The order of levels in a quadratic-plus-quartic potential in two dimensions

(a) A particle in two dimensions has H = −∇² + V with V = r⁴/2 − r² (ħ²/2m = 1). Let E(n, ℓ) be the level with n radial nodes and angular momentum ℓ ≥ 0. Place E(1, 2) among the nodeless levels E(0, ℓ).
(b) As in (a), with V = r⁴ − r².
(c) As in (a), with V = 9r⁴ − r².

Bounds are rounded outwards (lower ones down, upper ones up). Percentages come from the rounded numbers as printed.

(a) Sector ℓ = 2. Writing ψ = r²e^(2iθ)f(r) makes f a radial function in 6 dimensions, with ∇²f = f″ + 5f′/r and weight r⁵. The harmonic potential V₀ = 9r²/4 has levels eₙ = (3/2)(4n + 6). Since
  V − V₀ + 169/32 = r⁴/2 − 13r²/4 + 169/32 = (1/2)(r² − 13/4)² ≥ 0
min–max gives E(1, 2) ≥ 15 − 169/32 = 311/32.

Take φ = r e^(−r²) and the orthogonal χ = (r² − 2)φ. Matrix elements are taken as (g, Hh) = ∫(g′h′ + Vgh). Averaging over the normalized φ², ⟨rⁿ⁺²⟩/⟨rⁿ⟩ = (n + 8)/4, so ⟨1/r²⟩ = 2/3, ⟨r²⟩ = 2, ⟨r⁴⟩ = 5, ⟨r⁶⟩ = 15 and ⟨r⁸⟩ = 105/2. Then
  (φ, Hφ) = ⟨r⁴/2 + 3r² − 4 + 1/r²⟩ = 5/2 + 6 − 4 + 2/3 = 31/6
  (φ, Hχ) = ⟨r⁶/2 + 2r⁴ − 14r² + 11 − 2/r²⟩ = 15/2 + 10 − 28 + 11 − 4/3 = −5/6
  (χ, Hχ) = ⟨r⁸/2 + r⁶ − 22r⁴ + 53r² − 28 + 4/r²⟩ = 105/4 + 15 − 110 + 106 − 28 + 8/3 = 143/12
  ‖χ‖² = ⟨r⁴ − 4r² + 4⟩ = 5 − 8 + 4 = 1
The Ritz values solve (E − 31/6)(E − 143/12) = 25/36, so E(0, 2) ≤ 205/24 − √((27/8)² + 25/36) < 5.07 and E(1, 2) ≤ 205/24 + √((27/8)² + 25/36) < 12.02.

Sector ℓ = 3, where ψ = r³f(r) times a harmonic and the weight is r⁷. Take f = φ = r e^(−r²), so that f′/φ = 1/r − 2r. Averaging over the normalized φ², ⟨rⁿ⁺²⟩/⟨rⁿ⟩ = (n + 10)/4, so ⟨1/r²⟩ = 1/2, ⟨r²⟩ = 5/2 and ⟨r⁴⟩ = 15/2. Then
  kinetic = ⟨4r² − 4 + 1/r²⟩ = 10 − 4 + 1/2 = 13/2
  potential = ⟨r⁴/2 − r²⟩ = 15/4 − 5/2 = 5/4
and E(0, 3) ≤ 13/2 + 5/4 = 31/4 = 7.75.

Sector ℓ = 5, where ψ = r⁵f(r) times a harmonic and the weight is r¹¹. Here H ≥ inf U with U = V + div W − W² and div W = W′ + 11W/r. For W = 3r/2,
  div W = 18 and W² = 9r²/4
  U = r⁴/2 − 13r²/4 + 18
  U − 38/3 = r⁴/2 − 13r²/4 + 16/3 = (1/2)(r² − 13/4)² + 5/96 ≥ 0
so E(0, 5) ≥ 38/3 > 12.66.

So E(0, 3) < E(1, 2) < E(0, 5), with 9.71 ≤ E(1, 2) ≤ 12.02, a width of 34% of its numerical height above E(0, 2). These bounds don't place E(0, 4). Numerically (uncertified), E(1, 2) ≈ 11.851, E(0, 2) ≈ 5.010, E(0, 3) ≈ 7.664, E(0, 4) ≈ 10.610 and E(0, 5) ≈ 13.806.

(b) Sector ℓ = 2. Writing ψ = r²e^(2iθ)f(r) makes f a radial function in 6 dimensions, with ∇²f = f″ + 5f′/r and weight r⁵. The harmonic potential V₀ = 4r² has levels eₙ = 2(4n + 6). Since
  V − V₀ + 25/4 = r⁴ − 5r² + 25/4 = (r² − 5/2)² ≥ 0
min–max gives E(1, 2) ≥ 20 − 25/4 = 55/4.

Take φ = √r·e^(−5r²/4) and the orthogonal χ = (r² − 7/5)φ. Averaging over the normalized φ², ⟨rⁿ⁺²⟩/⟨rⁿ⟩ = (n + 7)/5, so ⟨1/r²⟩ = 1, ⟨r²⟩ = 7/5, ⟨r⁴⟩ = 63/25, ⟨r⁶⟩ = 693/125 and ⟨r⁸⟩ = 9009/625. Then
  (φ, Hφ) = ⟨r⁴ + 21r²/4 − 5/2 + 1/(4r²)⟩ = 63/25 + 147/20 − 5/2 + 1/4 = 381/50
  (φ, Hχ) = ⟨r⁶ + 77r⁴/20 − 297r²/20 + 19/4 − 7/(20r²)⟩ = 693/125 + 4851/500 − 2079/100 + 19/4 − 7/20 = −143/125
  (χ, Hχ) = ⟨r⁸ + 49r⁶/20 − 631r⁴/25 + 1877r²/50 − 42/5 + 49/(100r²)⟩ = 9009/625 + 33957/2500 − 39753/625 + 13139/250 − 42/5 + 49/100 = 5649/625
  ‖χ‖² = ⟨r⁴ − 14r²/5 + 49/25⟩ = 63/25 − 98/25 + 49/25 = 14/25
The Ritz values solve (E − 381/50)(E − 807/50) = 20449/8750, so E(0, 2) ≤ 297/25 − √((213/50)² + 20449/8750) < 7.36 and E(1, 2) ≤ 297/25 + √((213/50)² + 20449/8750) < 16.41.

Sector ℓ = 3, where ψ = r³f(r) times a harmonic and the weight is r⁷. The state f = e^(−ar²/2) has ⟨rⁿ⁺²⟩/⟨rⁿ⟩ = (n + 8)/(2a), and kinetic energy 4a. So ⟨H⟩ = 4a + 20/a² − 4/a, which has a minimum near a = 2.00, and a = 2 gives E(0, 3) ≤ 8 + 5 − 2 = 11.

Sector ℓ = 5, where ψ = r⁵f(r) times a harmonic and the weight is r¹¹. Here H ≥ inf U with U = V + div W − W² and div W = W′ + 11W/r. For W = 2r,
  div W = 24 and W² = 4r²
  U = r⁴ − 5r² + 24
  U − 71/4 = r⁴ − 5r² + 25/4 = (r² − 5/2)² ≥ 0
so E(0, 5) ≥ 71/4 = 17.75.

So E(0, 3) < E(1, 2) < E(0, 5), with 13.75 ≤ E(1, 2) ≤ 16.41, a width of 30% of its numerical height above E(0, 2). These bounds don't place E(0, 4). Numerically (uncertified), E(1, 2) ≈ 16.217, E(0, 2) ≈ 7.328, E(0, 3) ≈ 10.884, E(0, 4) ≈ 14.790 and E(0, 5) ≈ 18.996.

(c) Sector ℓ = 2. Writing ψ = r²e^(2iθ)f(r) makes f a radial function in 6 dimensions, with ∇²f = f″ + 5f′/r and weight r⁵. Let ξ = P exp(−∫W dr) have one node. States that vanish at ξ's node form a subspace of codimension one, on which Barta's argument works on each side, so E(1, 2) ≥ inf U with U = Hξ/ξ = V + div W − W² + (2WP′ − ∇²P)/P and div W = W′ + 5W/r. W is chosen to cancel the pole, and primes mean d/dr. Take P = r² − 2/3 and W = 9r/2. Then
  2WP′ − ∇²P = 18r² − 12 = 18(r² − 2/3)
  V + div W − W² = 9r⁴ − 85r²/4 + 27
  U = 9r⁴ − 85r²/4 + 45
  U − 259/8 = 9r⁴ − 85r²/4 + 101/8 = 9(r² − 85/72)² + 47/576 ≥ 0
so E(1, 2) ≥ 259/8 > 32.37.

Take φ = √r·e^(−5r²/2) and the orthogonal χ = (r² − 7/10)φ. Averaging over the normalized φ², ⟨rⁿ⁺²⟩/⟨rⁿ⟩ = (n + 7)/10, so ⟨1/r²⟩ = 2, ⟨r²⟩ = 7/10, ⟨r⁴⟩ = 63/100, ⟨r⁶⟩ = 693/1000 and ⟨r⁸⟩ = 9009/10000. Then
  (φ, Hφ) = ⟨9r⁴ + 24r² − 5 + 1/(4r²)⟩ = 567/100 + 84/5 − 5 + 1/2 = 1797/100
  (φ, Hχ) = ⟨9r⁶ + 177r⁴/10 − 159r²/5 + 19/4 − 7/(40r²)⟩ = 6237/1000 + 11151/1000 − 1113/50 + 19/4 − 7/20 = −59/125
  (χ, Hχ) = ⟨9r⁸ + 57r⁶/5 − 5419r⁴/100 + 3901r²/100 − 21/5 + 49/(400r²)⟩ = 81081/10000 + 39501/5000 − 341397/10000 + 27307/1000 − 21/5 + 49/200 = 26103/5000
  ‖χ‖² = ⟨r⁴ − 7r²/5 + 49/100⟩ = 63/100 − 49/50 + 49/100 = 7/50
The Ritz values solve (E − 1797/100)(E − 3729/100) = 6962/4375, so E(0, 2) ≤ 2763/100 − √((483/50)² + 6962/4375) < 17.89 and E(1, 2) ≤ 2763/100 + √((483/50)² + 6962/4375) < 37.38.

Sector ℓ = 3, where ψ = r³f(r) times a harmonic and the weight is r⁷. The state f = e^(−ar²/2) has ⟨rⁿ⁺²⟩/⟨rⁿ⟩ = (n + 8)/(2a), and kinetic energy 4a. So ⟨H⟩ = 4a + 180/a² − 4/a, which has a minimum near a = 4.41, and a = 9/2 gives E(0, 3) ≤ 18 + 80/9 − 8/9 = 26.

Sector ℓ = 5, where ψ = r⁵f(r) times a harmonic and the weight is r¹¹. Here H ≥ inf U with U = V + div W − W² and div W = W′ + 11W/r. For W = 5r,
  div W = 60 and W² = 25r²
  U = 9r⁴ − 26r² + 60
  U − 371/9 = 9r⁴ − 26r² + 169/9 = 9(r² − 13/9)² ≥ 0
so E(0, 5) ≥ 371/9 > 41.22.

So E(0, 3) < E(1, 2) < E(0, 5), with 32.37 ≤ E(1, 2) ≤ 37.38, a width of 26% of its numerical height above E(0, 2). These bounds don't place E(0, 4). Numerically (uncertified), E(1, 2) ≈ 37.102, E(0, 2) ≈ 17.829, E(0, 3) ≈ 25.801, E(0, 4) ≈ 34.452 and E(0, 5) ≈ 43.691.